Which orbitals need the T2′ condition

Example 1: protonated hydrogen cyanide, in 6-31G*

Protonated hydrogen cyanide (CH₂N⁺, SMILES C#[NH+]). Its nuclei are fixed at these points, in Å:
C 0 0 0.6
N 0 0 −0.533
H3 0 0 1.675
H4 0 0 −1.548
We keep 10 electrons in 30 localized RHF/6-31G* orbitals, and freeze 4 core electrons. Filled in Hartree–Fock: 1 = σ(C–N), 2 = πx(C–N), 3 = πy(C–N), 4 = σ(C–H3), 5 = σ(N–H4). Empty: 6 = σ*(C–N), 7 = πx*(C–N), 8 = πy*(C–N), 9 = σ*(C–H3), 10 = σ*(N–H4). Outer (empty, and beyond the valence shells): 11–19 = s, px, py, pz, dxy, dyz, dz², dxz, dx²−y² on C; 20–28 = s, px, py, pz, dxy, dyz, dz², dxz, dx²−y² on N; 29 = s on H3; 30 = s on H4.

H is the Hamiltonian in these orbitals, defined by its integrals rounded to doubles, and E₀ is its lowest singlet energy, in this finite basis and not the continuum. Energies are in millihartree, measured from the Hartree–Fock energy, rounded to −93.15737 hartree. Hartree–Fock means the solution that our iterations reach, which need not be the lowest. Bounds are proved, rounding errors included, and other numbers are only computed. The bounds are rounded outwards, and the windows between them come from the printed numbers, as do percentages. A solve can stop short of its optimum, usually by under 0.1 millihartree, so two solves of the same program can differ slightly.

A lower bound L comes from a semidefinite program that writes H − L as a sum of squares, plus terms that vanish at this electron number and spin. The P, Q and G conditions supply the squares O†O in which O is a sum of terms a_p a_q (P), of terms a†_p a†_q (Q), or of terms a†_p a_q and a constant (G). The T2′ condition supplies (C + u)†(C + u) + (C + v)(C + v)†, whose three-body parts cancel. Here C is a sum of cubic terms a†_p a_q a_r, and u and v are sums of single annihilators. We use the doublet part of T2′, in which C has spin ½ and is a sum of terms E_pq a_r, where E_pq = a†_p↑ a_q↑ + a†_p↓ a_q↓. The dual program minimizes the energy over one- and two-electron density matrices that give the vanishing terms a zero mean and no allowed square a negative one. No real state need have these relaxed density matrices. A square's mean is a quadratic form in its coefficients, so each condition says that this form's matrix has no negative eigenvalue. To write it, we normal-order the terms with respect to Hartree–Fock, and count distinct products of spin-orbital operators as orthonormal.

An upper bound comes from a trial state, for which we try two or more choices of orbitals and starting point, suggested by a rough solve with T2′, and keep the most promising. Apart from the bound, we compute the state's second-order perturbation correction, from a random sample of its terms if there are too many to sum.

A selected-CI trial state of about 1 million determinants in localized orbitals gives E₀ ≤ −295.3, and second-order perturbation theory would lower its energy by 0.75. P, Q and G give E₀ ≥ −357.8, so the window between the bounds is 62.5 wide.

The whole T2′ matrix has rows for 30³ = 27000 index triples pqr. It gives E₀ ≥ −298.1, a window of 2.8. To see which orbitals it needs, we now allow only the triples with at least one index in a set A, and let u and v range over all orbitals. Each round tries adding each group of orbitals to A, and keeps the change that gains most per new triple. Where two tries are the same up to symmetry, we may solve just one. We stop once we have 94% of the whole matrix's gain or 70% of its triples, or when only one group is left. A group's change in occupation is the sum of |occupation − Hartree–Fock occupation| over its orbitals.
group | orbitals | change in occupation in the trial state | in the relaxed density matrices of P, Q and G
σ(C–N) | 1, 6 | 0.044 | 0.055
πx(C–N) | 2, 7 | 0.147 | 0.196
πy(C–N) | 3, 8 | 0.147 | 0.196
σ(C–H3) | 4, 9 | 0.051 | 0.067
σ(N–H4) | 5, 10 | 0.051 | 0.064
outer s(C) | 11 | 0.003 | 0.003
outer p(C) | 12–14 | 0.008 | 0.010
outer d(C) | 15–19 | 0.013 | 0.018
outer s(N) | 20 | 0.002 | 0.003
outer p(N) | 21–23 | 0.013 | 0.016
outer d(N) | 24–28 | 0.019 | 0.027
outer(H3) | 29 | 0.002 | 0.002
outer(H4) | 30 | 0.002 | 0.002

Before trying a change, we find the lowest and the fifth-lowest eigenvalue of the enlarged T2′ matrix at the present relaxed density matrices, in thousandths. A negative eigenvalue is a violation, and any above −0.05 is shown as 0. We also find the excess pair energy: how much lower the relaxed density matrices put the mean of H's double excitations ij → ab, from occupied to empty orbitals, than the trial state does. It counts the excitations whose four indices would contain an allowed triple for the first time. We leave it out where it is negligible for every change, and altogether if the relaxed one-electron density matrix, with either none or all of the triples, is far from the trial state's.

Round 1, with A empty.
change | new triples | lowest eigenvalue | fifth | excess pair energy
σ(C–N) | 5048 | −12.4 | −6.3 | 25.8
πx(C–N) | 5048 | −15.8 | −8.6 | 24.3
πy(C–N) | 5048 | −15.8 | −8.6 | 24.3
σ(C–H3) | 5048 | −15.0 | −6.0 | 12.9
σ(N–H4) | 5048 | −11.2 | −5.5 | 16.7
outer s(C) | 2611 | −0.2 | −0.1 | 1.2
outer p(C) | 7317 | −0.3 | −0.3 | 2.2
outer d(C) | 11375 | −1.4 | −1.0 | 12.6
outer s(N) | 2611 | −0.3 | −0.1 | 1.7
outer p(N) | 7317 | −0.7 | −0.5 | 4.0
outer d(N) | 11375 | −2.0 | −1.9 | 20.5
outer(H3) | 2611 | −0.8 | −0.3 | 0.2
outer(H4) | 2611 | −0.6 | −0.3 | 0.7
Gains (here and below, from the unrounded bounds), largest first: outer d(N) 10.5, σ(C–N) 9.2, πx(C–N) 9.0, πy(C–N) 9.0, σ(N–H4) 7.5, σ(C–H3) 6.6, outer d(C) 6.6, outer p(N) 1.2, outer(H3) 0.35, outer(H4) 0.30, outer p(C) 0.01, outer s(C) 0.00, outer s(N) 0.00.
We add σ(C–N), which allows 30³ − 28³ = 5048 triples and gives E₀ ≥ −348.6, a window of 53.3.

Round 2, with A = {1, 6}.
change | new triples | lowest eigenvalue | fifth | excess pair energy
πx(C–N) | 4376 | −10.2 | −4.9 | 16.4
πy(C–N) | 4376 | −10.2 | −4.9 | 16.4
σ(C–H3) | 4376 | −11.4 | −3.9 | 9.0
σ(N–H4) | 4376 | −9.4 | −4.3 | 11.9
outer s(C) | 2269 | −0.6 | −0.3 | 0.5
outer p(C) | 6327 | −1.1 | −0.5 | 0.9
outer d(C) | 9785 | −2.1 | −1.2 | 5.1
outer s(N) | 2269 | −0.6 | −0.3 | 1.0
outer p(N) | 6327 | −1.4 | −0.9 | 2.0
outer d(N) | 9785 | −3.3 | −1.9 | 9.3
outer(H3) | 2269 | −0.7 | −0.2 | 0.1
outer(H4) | 2269 | −0.7 | −0.4 | 0.5
Gains, largest first: πx(C–N) 16.3, πy(C–N) 16.3, outer d(N) 14.8, σ(N–H4) 12.3, σ(C–H3) 11.1, outer d(C) 10.6, outer p(N) 5.2, outer p(C) 3.6, outer s(N) 1.6, outer s(C) 1.4, outer(H4) 1.2, outer(H3) 0.97.
We add πx(C–N), which allows 30³ − 26³ = 9424 triples and gives E₀ ≥ −332.3, a window of 37.0.

Round 3, with A = {1, 2, 6, 7}.
change | new triples | lowest eigenvalue | fifth | excess pair energy
πy(C–N) | 3752 | −8.3 | −3.6 | 11.7
σ(C–H3) | 3752 | −8.2 | −2.9 | 6.6
σ(N–H4) | 3752 | −8.0 | −3.1 | 9.0
outer s(C) | 1951 | −0.4 | −0.2 | 0.3
outer p(C) | 5409 | −0.6 | −0.4 | 0.8
outer d(C) | 8315 | −1.3 | −1.0 | 4.2
outer s(N) | 1951 | −0.4 | −0.3 | 0.5
outer p(N) | 5409 | −0.8 | −0.6 | 1.4
outer d(N) | 8315 | −1.8 | −1.4 | 6.5
outer(H3) | 1951 | −0.4 | −0.2 | 0.1
outer(H4) | 1951 | −0.5 | −0.3 | 0.3
Gains, largest first: πy(C–N) 19.1, σ(N–H4) 12.9, outer d(N) 12.4, σ(C–H3) 10.3, outer d(C) 8.8, outer p(N) 4.5, outer p(C) 3.0, outer s(N) 1.6, outer(H4) 1.4, outer s(C) 1.2, outer(H3) 0.97.
We add πy(C–N), which allows 30³ − 24³ = 13176 triples and gives E₀ ≥ −313.3, a window of 18.0.

Round 4, with A = {1–3, 6–8}.
change | new triples | lowest eigenvalue | fifth | excess pair energy
σ(C–H3) | 3176 | −5.5 | −1.4 | 3.6
σ(N–H4) | 3176 | −5.8 | −1.6 | 5.2
outer s(C) | 1657 | −0.4 | −0.2 | 0.1
outer p(C) | 4563 | −0.5 | −0.3 | 0.2
outer d(C) | 6965 | −0.9 | −0.5 | 2.1
outer s(N) | 1657 | −0.4 | −0.2 | 0.2
outer p(N) | 4563 | −0.6 | −0.4 | 0.4
outer d(N) | 6965 | −1.1 | −0.6 | 2.9
outer(H3) | 1657 | −0.3 | −0.2 | 0.0
outer(H4) | 1657 | −0.4 | −0.2 | 0.1
Gains, largest first: σ(N–H4) 9.6, σ(C–H3) 6.9, outer d(N) 6.3, outer d(C) 4.6, outer p(N) 2.2, outer p(C) 1.5, outer(H4) 1.2, outer s(N) 1.1, outer(H3) 0.87, outer s(C) 0.77.
We add σ(N–H4), which allows 30³ − 22³ = 16352 triples and gives E₀ ≥ −303.7, a window of 8.4.

Round 5, with A = {1–3, 5–8, 10}.
change | new triples | lowest eigenvalue | fifth | excess pair energy
σ(C–H3) | 2648 | −3.8 | −0.8 | 2.9
outer s(C) | 1387 | −0.3 | −0.1 | 0.1
outer p(C) | 3789 | −0.4 | −0.2 | 0.1
outer d(C) | 5735 | −0.7 | −0.4 | 1.7
outer s(N) | 1387 | −0.1 | 0 | 0.0
outer p(N) | 3789 | −0.2 | −0.1 | 0.1
outer d(N) | 5735 | −0.4 | −0.2 | 0.0
outer(H3) | 1387 | −0.3 | −0.2 | 0.0
outer(H4) | 1387 | −0.1 | 0 | 0.0
Gains, largest first: σ(C–H3) 5.2, outer d(C) 3.3, outer d(N) 0.99, outer p(C) 0.96, outer(H3) 0.75, outer p(N) 0.57, outer s(C) 0.55, outer s(N) 0.10, outer(H4) 0.03.
We add σ(C–H3), which allows 30³ − 20³ = 19000 triples and gives E₀ ≥ −298.5, a window of 3.2.

So 70% of the triples gain 59.3 of the possible 59.7, or 99%.

Example 2: the methaniminium ion, in 6-31G*

The definitions and methods carry over from above, with every symbol now referring to this example.

The methaniminium ion (CH₄N⁺, SMILES C=[NH2+]). Its nuclei are fixed at these points, in Å:
C 0 0 0.665
N 0 0 −0.595
H3 0 −0.931 1.229
H4 0 0.931 1.229
H5 0 −0.867 −1.14
H6 0 0.867 −1.14
We keep 12 electrons in 34 localized RHF/6-31G* orbitals, and freeze 4 core electrons. Filled in Hartree–Fock: 1 = σ(C–N), 2 = πx(C–N), 3 = σ(C–H3), 4 = σ(C–H4), 5 = σ(N–H5), 6 = σ(N–H6). Empty: 7 = σ*(C–N), 8 = πx*(C–N), 9 = σ*(C–H3), 10 = σ*(C–H4), 11 = σ*(N–H5), 12 = σ*(N–H6). Outer (empty, and beyond the valence shells): 13–21 = s, px, py, pz, dxy, dyz, dz², dxz, dx²−y² on C; 22–30 = s, px, py, pz, dxy, dyz, dz², dxz, dx²−y² on N; 31 = s on H3; 32 = s on H4; 33 = s on H5; 34 = s on H6.

Energies are in millihartree, measured from the Hartree–Fock energy, rounded to −94.38131 hartree.

A selected-CI trial state of about 1 million determinants in localized orbitals gives E₀ ≤ −304.0, and second-order perturbation theory would lower its energy by 3.4. P, Q and G give E₀ ≥ −385.9, so the window between the bounds is 81.9 wide.

The whole T2′ matrix has rows for 34³ = 39304 index triples pqr. It gives E₀ ≥ −309.8, a window of 5.8. To see which orbitals it needs, we now allow only the triples with at least two indices in a set A, and let u and v range over all orbitals. Each round tries adding each group of orbitals to A, and also loosening the rule so that a triple needs one index fewer in A, and keeps the change that gains most per new triple.
group | orbitals | change in occupation in the trial state | in the relaxed density matrices of P, Q and G
σ(C–N) | 1, 7 | 0.052 | 0.066
πx(C–N) | 2, 8 | 0.151 | 0.224
σ(C–H3) | 3, 9 | 0.051 | 0.074
σ(C–H4) | 4, 10 | 0.051 | 0.074
σ(N–H5) | 5, 11 | 0.053 | 0.072
σ(N–H6) | 6, 12 | 0.053 | 0.072
outer(C) | 13–21 | 0.025 | 0.036
outer(N) | 22–30 | 0.035 | 0.050
outer(H) | 31–34 | 0.007 | 0.010

Round 1, with A empty.
change | new triples | lowest eigenvalue | fifth | excess pair energy
σ(C–N) | 392 | −1.7 | −0.5 | 17.9
πx(C–N) | 392 | −3.4 | −0.6 | 16.1
σ(C–H3) | 392 | −1.1 | 0 | 9.1
σ(C–H4) | 392 | −1.1 | 0 | 9.1
σ(N–H5) | 392 | −1.2 | 0 | 10.7
σ(N–H6) | 392 | −1.2 | 0 | 10.7
outer(C) | 6804 | −0.3 | −0.2 | 10.5
outer(N) | 6804 | −0.8 | −0.7 | 17.2
outer(H) | 1504 | 0 | 0 | 0.8
Gains (here and below, from the unrounded bounds), largest first: outer(N) 0.85, outer(C) 0.14, πx(C–N) 0.11, σ(C–N) 0.04, σ(N–H5) 0.03, σ(N–H6) 0.03, σ(C–H3) 0.02, σ(C–H4) 0.02, outer(H) 0.00.
We add πx(C–N), which allows 2³ + 3·2²·32 = 392 triples and gives E₀ ≥ −385.8, a window of 81.8.

Round 2, with A = {2, 8}.
change | new triples | lowest eigenvalue | fifth | excess pair energy
σ(C–N) | 1112 | −3.6 | −3.0 | 20.1
σ(C–H3) | 1112 | −4.8 | −2.8 | 9.7
σ(C–H4) | 1112 | −4.8 | −2.8 | 9.7
σ(N–H5) | 1112 | −4.5 | −2.8 | 12.8
σ(N–H6) | 1112 | −4.5 | −2.8 | 12.8
outer(C) | 9288 | −4.7 | −2.2 | 14.5
outer(N) | 9288 | −5.9 | −2.8 | 21.6
outer(H) | 2848 | −0.4 | −0.2 | 1.0
looser rule | 6144 | −16.7 | −7.0 | 14.3
Gains, largest first: looser rule 11.2, outer(N) 6.9, outer(C) 3.3, σ(N–H5) 1.7, σ(N–H6) 1.7, σ(C–H3) 1.5, σ(C–H4) 1.5, σ(C–N) 1.4, outer(H) 0.03.
We loosen the rule to at least one index in A, which allows 34³ − 32³ = 6536 triples and gives E₀ ≥ −374.6, a window of 70.6.

Round 3, with A = {2, 8}.
change | new triples | lowest eigenvalue | fifth | excess pair energy
σ(C–N) | 5768 | −12.8 | −5.6 | 24.6
σ(C–H3) | 5768 | −10.8 | −4.6 | 13.4
σ(C–H4) | 5768 | −10.7 | −4.7 | 13.5
σ(N–H5) | 5768 | −11.3 | −5.0 | 15.8
σ(N–H6) | 5768 | −11.3 | −5.0 | 15.8
outer(C) | 20601 | −5.2 | −2.6 | 16.1
outer(N) | 20601 | −6.9 | −3.4 | 20.4
outer(H) | 10816 | −1.1 | −0.8 | 2.1
Gains, largest first: outer(N) 25.2, σ(C–N) 21.3, outer(C) 18.7, σ(N–H5) 15.0, σ(N–H6) 15.0, σ(C–H3) 11.5, σ(C–H4) 11.5, outer(H) 4.5.
We add σ(C–N), which allows 34³ − 30³ = 12304 triples and gives E₀ ≥ −353.3, a window of 49.3.

Round 4, with A = {1, 2, 7, 8}.
change | new triples | lowest eigenvalue | fifth | excess pair energy
σ(C–H3) | 5048 | −9.7 | −3.5 | 8.3
σ(C–H4) | 5048 | −9.7 | −3.5 | 8.3
σ(N–H5) | 5048 | −10.0 | −4.0 | 10.4
σ(N–H6) | 5048 | −10.0 | −4.0 | 10.4
outer(C) | 17739 | −3.3 | −1.8 | 8.6
outer(N) | 17739 | −3.9 | −2.3 | 11.0
outer(H) | 9424 | −1.5 | −0.9 | 1.7
Gains, largest first: outer(N) 18.3, σ(N–H5) 15.4, σ(N–H6) 15.4, outer(C) 14.1, σ(C–H3) 12.2, σ(C–H4) 12.2, outer(H) 5.7.
We add σ(N–H5), which allows 34³ − 28³ = 17352 triples and gives E₀ ≥ −337.8, a window of 33.8.

Round 5, with A = {1, 2, 5, 7, 8, 11}.
change | new triples | lowest eigenvalue | fifth | excess pair energy
σ(C–H3) | 4376 | −8.1 | −3.0 | 7.4
σ(C–H4) | 4376 | −7.9 | −3.0 | 7.2
σ(N–H6) | 4376 | −8.0 | −2.2 | 7.1
outer(C) | 15093 | −2.7 | −1.5 | 7.4
outer(N) | 15093 | −1.9 | −1.2 | 5.0
outer(H) | 8128 | −1.1 | −0.6 | 1.0
Gains, largest first: outer(C) 12.0, σ(N–H6) 11.8, σ(C–H3) 11.3, σ(C–H4) 11.0, outer(N) 10.0, outer(H) 4.3.
We add σ(N–H6), which allows 34³ − 26³ = 21728 triples and gives E₀ ≥ −326.0, a window of 22.0.

Round 6, with A = {1, 2, 5–8, 11, 12}.
change | new triples | lowest eigenvalue | fifth | excess pair energy
σ(C–H3) | 3752 | −6.4 | −2.6 | 6.3
σ(C–H4) | 3752 | −6.4 | −2.6 | 6.3
outer(C) | 12663 | −2.2 | −1.3 | 6.3
outer(N) | 12663 | −0.8 | −0.5 | 0.5
outer(H) | 6928 | −0.7 | −0.6 | 0.6
Gains, largest first: outer(C) 10.0, σ(C–H3) 9.7, σ(C–H4) 9.7, outer(N) 2.7, outer(H) 2.6.
We add σ(C–H3), which allows 34³ − 24³ = 25480 triples and gives E₀ ≥ −316.4, a window of 12.4.

Round 7, with A = {1–3, 5–9, 11, 12}.
change | new triples | lowest eigenvalue | fifth | excess pair energy
σ(C–H4) | 3176 | −3.8 | −1.1 | 3.6
outer(C) | 10449 | −1.1 | −0.6 | 2.4
outer(N) | 10449 | −0.5 | −0.2 | 0.1
outer(H) | 5824 | −0.4 | −0.2 | 0.2
Gains, largest first: σ(C–H4) 6.1, outer(C) 4.7, outer(N) 1.6, outer(H) 1.4.
We add σ(C–H4), which allows 34³ − 22³ = 28656 triples and gives E₀ ≥ −310.3, a window of 6.3.

So 73% of the triples gain 75.6 of the possible 76.1, or 99%.

Example 3: the methaniminium ion with its C–N bond stretched to 1.50 Å, in def2-SVP

The definitions and methods carry over from above, with every symbol now referring to this example.

The methaniminium ion (CH₄N⁺, SMILES C=[NH2+]), with its C–N bond stretched from 1.26 to 1.50 Å. Its nuclei are fixed at these points, in Å:
C 0 0 0.792
N 0 0 −0.708
H3 0 −0.931 1.355
H4 0 0.931 1.355
H5 0 −0.867 −1.253
H6 0 0.867 −1.253
We keep 12 electrons in 46 localized RHF/def2-SVP orbitals, and freeze 4 core electrons. Filled in Hartree–Fock: 1 = σ(C–N), 2 = πx(C–N), 3 = σ(C–H3), 4 = σ(C–H4), 5 = σ(N–H5), 6 = σ(N–H6). Empty: 7 = σ*(C–N), 8 = πx*(C–N), 9 = σ*(C–H3), 10 = σ*(C–H4), 11 = σ*(N–H5), 12 = σ*(N–H6). Outer (empty, and beyond the valence shells): 13–21 = s, px, py, pz, dxy, dyz, dz², dxz, dx²−y² on C; 22–30 = s, px, py, pz, dxy, dyz, dz², dxz, dx²−y² on N; 31–34 = s, px, py, pz on H3; 35–38 = s, px, py, pz on H4; 39–42 = s, px, py, pz on H5; 43–46 = s, px, py, pz on H6.

Energies are in millihartree, measured from the Hartree–Fock energy, rounded to −94.25986 hartree.

A selected-CI trial state of about 1 million determinants in localized orbitals gives E₀ ≤ −340.4, and second-order perturbation theory would lower its energy by 5.3. P, Q and G give E₀ ≥ −424.9, so the window between the bounds is 84.5 wide.

The whole T2′ matrix has rows for 46³ = 97336 index triples pqr. It gives E₀ ≥ −349.1, a window of 8.7. To see which orbitals it needs, we now allow only the triples with all three indices in a set A, and let u and v range over all orbitals. Each round tries adding each group of orbitals to A, and also loosening the rule so that a triple needs one index fewer in A, and keeps the change that gains most per new triple.
group | orbitals | change in occupation in the trial state | in the relaxed density matrices of P, Q and G
σ(C–N) | 1, 7 | 0.091 | 0.112
πx(C–N) | 2, 8 | 0.257 | 0.382
C–H bonds | 3, 4, 9, 10 | 0.108 | 0.153
N–H bonds | 5, 6, 11, 12 | 0.106 | 0.143
outer s(C) | 13 | 0.002 | 0.004
outer p(C) | 14–16 | 0.008 | 0.012
outer d(C) | 17–21 | 0.013 | 0.019
outer s(N) | 22 | 0.002 | 0.004
outer p(N) | 23–25 | 0.015 | 0.019
outer d(N) | 26–30 | 0.017 | 0.024
outer s(H) | 31, 35, 39, 43 | 0.006 | 0.009
outer p(H) | 32–34, 36–38, 40–42, 44–46 | 0.015 | 0.019

We start with πx(C–N) and C–H bonds, where the trial state changes the occupations most. That allows 6³ = 216 triples and gives E₀ ≥ −424.6, a window of 84.2.

Round 1, with A = {2–4, 8–10}.
change | new triples | lowest eigenvalue | fifth | excess pair energy
σ(C–N) | 296 | −9.5 | −5.8 | 13.1
N–H bonds | 784 | −5.9 | −2.8 | 14.3
outer s(C) | 127 | −0.6 | −0.1 | 1.0
outer p(C) | 513 | −1.1 | −0.4 | 2.0
outer d(C) | 1115 | −2.7 | −1.3 | 8.8
outer s(N) | 127 | −0.1 | 0 | 0.1
outer p(N) | 513 | −2.2 | −0.3 | 1.1
outer d(N) | 1115 | −0.6 | −0.3 | 4.3
outer s(H) | 784 | −0.6 | −0.1 | 1.2
outer p(H) | 5616 | −0.8 | −0.5 | 2.4
looser rule | 4320 | −12.4 | −7.2 | 20.5
Gains (here and below, from the unrounded bounds), largest first: looser rule 8.6, σ(C–N) 2.1, outer d(C) 0.98, N–H bonds 0.75, outer p(H) 0.19, outer p(C) 0.17, outer s(H) 0.13, outer s(C) 0.09, outer p(N) 0.09, outer d(N) 0.07, outer s(N) 0.01.
We add σ(C–N), which allows 8³ = 512 triples and gives E₀ ≥ −422.5, a window of 82.1.

Round 2, with A = {1–4, 7–10}.
change | new triples | lowest eigenvalue | fifth | excess pair energy
N–H bonds | 1216 | −9.6 | −7.6 | 18.8
outer s(C) | 217 | −0.8 | −0.2 | 1.4
outer p(C) | 819 | −1.4 | −0.8 | 2.7
outer d(C) | 1685 | −5.1 | −2.3 | 10.3
outer s(N) | 217 | −0.2 | −0.1 | 0.9
outer p(N) | 819 | −1.4 | −0.9 | 2.4
outer d(N) | 1685 | −2.0 | −1.0 | 10.6
outer s(H) | 1216 | −0.9 | −0.6 | 1.2
outer p(H) | 7488 | −1.7 | −1.2 | 3.3
looser rule | 7296 | −11.5 | −9.1 | 26.4
Gains, largest first: looser rule 21.6, outer d(C) 5.2, N–H bonds 4.6, outer p(H) 1.4, outer d(N) 0.95, outer p(C) 0.70, outer s(H) 0.52, outer p(N) 0.51, outer s(C) 0.31, outer s(N) 0.08.
We add N–H bonds, which allows 12³ = 1728 triples and gives E₀ ≥ −417.8, a window of 77.4.

Round 3, with A = {1–12}.
change | new triples | lowest eigenvalue | fifth | excess pair energy
outer s(C) | 469 | −0.9 | −0.4 | 1.4
outer p(C) | 1647 | −1.6 | −1.1 | 2.8
outer d(C) | 3185 | −5.2 | −2.6 | 10.8
outer s(N) | 469 | −0.7 | −0.3 | 2.5
outer p(N) | 1647 | −3.4 | −2.0 | 4.6
outer d(N) | 3185 | −5.7 | −3.4 | 16.2
outer s(H) | 2368 | −1.2 | −1.0 | 2.2
outer p(H) | 12096 | −2.2 | −1.8 | 6.9
looser rule | 14688 | −11.7 | −8.6 | 35.7
Gains, largest first: looser rule 54.8, outer d(N) 10.9, outer d(C) 7.8, outer p(H) 3.6, outer p(N) 2.6, outer p(C) 1.7, outer s(H) 1.6, outer s(C) 0.59, outer s(N) 0.59.
We loosen the rule to at least two indices in A, which allows 12³ + 3·12²·34 = 16416 triples and gives E₀ ≥ −363.0, a window of 22.6.

Round 4, with A = {1–12}.
change | new triples | lowest eigenvalue | fifth
outer s(C) | 2512 | −0.5 | −0.1
outer p(C) | 7884 | −0.8 | −0.3
outer d(C) | 13640 | −1.2 | −0.5
outer s(N) | 2512 | −0.5 | −0.2
outer p(N) | 7884 | −0.9 | −0.4
outer d(N) | 13640 | −1.4 | −0.6
outer s(H) | 10720 | −0.6 | −0.4
outer p(H) | 35424 | −1.2 | −1.0
looser rule | 41616 | −2.9 | −2.4
Gains, largest first: looser rule 13.1, outer p(H) 6.2, outer d(N) 5.1, outer d(C) 4.1, outer p(N) 3.4, outer p(C) 2.6, outer s(H) 2.3, outer s(N) 1.2, outer s(C) 0.94.
We add outer s(N), which allows 13³ + 3·13²·33 = 18928 triples and gives E₀ ≥ −361.7, a window of 21.3.

Round 5, with A = {1–12, 22}.
change | new triples | lowest eigenvalue | fifth
outer s(C) | 2632 | −0.4 | −0.1
outer p(C) | 8208 | −0.8 | −0.3
outer d(C) | 14120 | −1.1 | −0.5
outer p(N) | 8208 | −0.6 | −0.4
outer d(N) | 14120 | −1.3 | −0.5
outer s(H) | 11128 | −0.6 | −0.4
outer p(H) | 36072 | −1.2 | −1.0
looser rule | 42471 | −2.8 | −2.1
Gains, largest first: looser rule 12.1, outer p(H) 6.1, outer d(N) 4.7, outer d(C) 4.0, outer p(N) 2.8, outer p(C) 2.4, outer s(H) 2.1, outer s(C) 0.81.
We add outer p(N), which allows 16³ + 3·16²·30 = 27136 triples and gives E₀ ≥ −359.0, a window of 18.6.

Round 6, with A = {1–12, 22–25}.
change | new triples | lowest eigenvalue | fifth
outer s(C) | 2920 | −0.4 | −0.1
outer p(C) | 8964 | −0.6 | −0.2
outer d(C) | 15200 | −1.0 | −0.4
outer d(N) | 15200 | −1.0 | −0.5
outer s(H) | 12064 | −0.5 | −0.2
outer p(H) | 37152 | −1.1 | −0.8
looser rule | 43200 | −2.6 | −1.6
Gains, largest first: looser rule 9.3, outer p(H) 5.0, outer d(N) 3.8, outer d(C) 3.5, outer p(C) 1.8, outer s(H) 1.5, outer s(C) 0.67.
We add outer d(N), which allows 21³ + 3·21²·25 = 42336 triples and gives E₀ ≥ −355.2, a window of 14.8.

Round 7, with A = {1–12, 22–30}.
change | new triples | lowest eigenvalue | fifth
outer s(C) | 3160 | −0.3 | −0.1
outer p(C) | 9504 | −0.6 | −0.2
outer d(C) | 15800 | −0.9 | −0.3
outer s(H) | 12664 | −0.4 | −0.2
outer p(H) | 36072 | −1.0 | −0.6
looser rule | 39375 | −2.3 | −0.8
Gains, largest first: looser rule 5.7, outer p(H) 3.8, outer d(C) 2.8, outer p(C) 1.5, outer s(H) 1.4, outer s(C) 0.62.
We add outer s(C), which allows 22³ + 3·22²·24 = 45496 triples and gives E₀ ≥ −354.6, a window of 14.2.

Round 8, with A = {1–13, 22–30}.
change | new triples | lowest eigenvalue | fifth
outer p(C) | 9504 | −0.4 | −0.2
outer d(C) | 15740 | −0.7 | −0.3
outer s(H) | 12640 | −0.3 | −0.2
outer p(H) | 35424 | −1.0 | −0.6
looser rule | 38016 | −1.9 | −0.8
Gains, largest first: looser rule 5.1, outer p(H) 3.7, outer d(C) 2.5, outer p(C) 1.2, outer s(H) 1.1.
We add outer d(C), which allows 27³ + 3·27²·19 = 61236 triples and gives E₀ ≥ −352.1, a window of 11.7.

So 63% of the triples gain 72.8 of the possible 75.8, or 96%.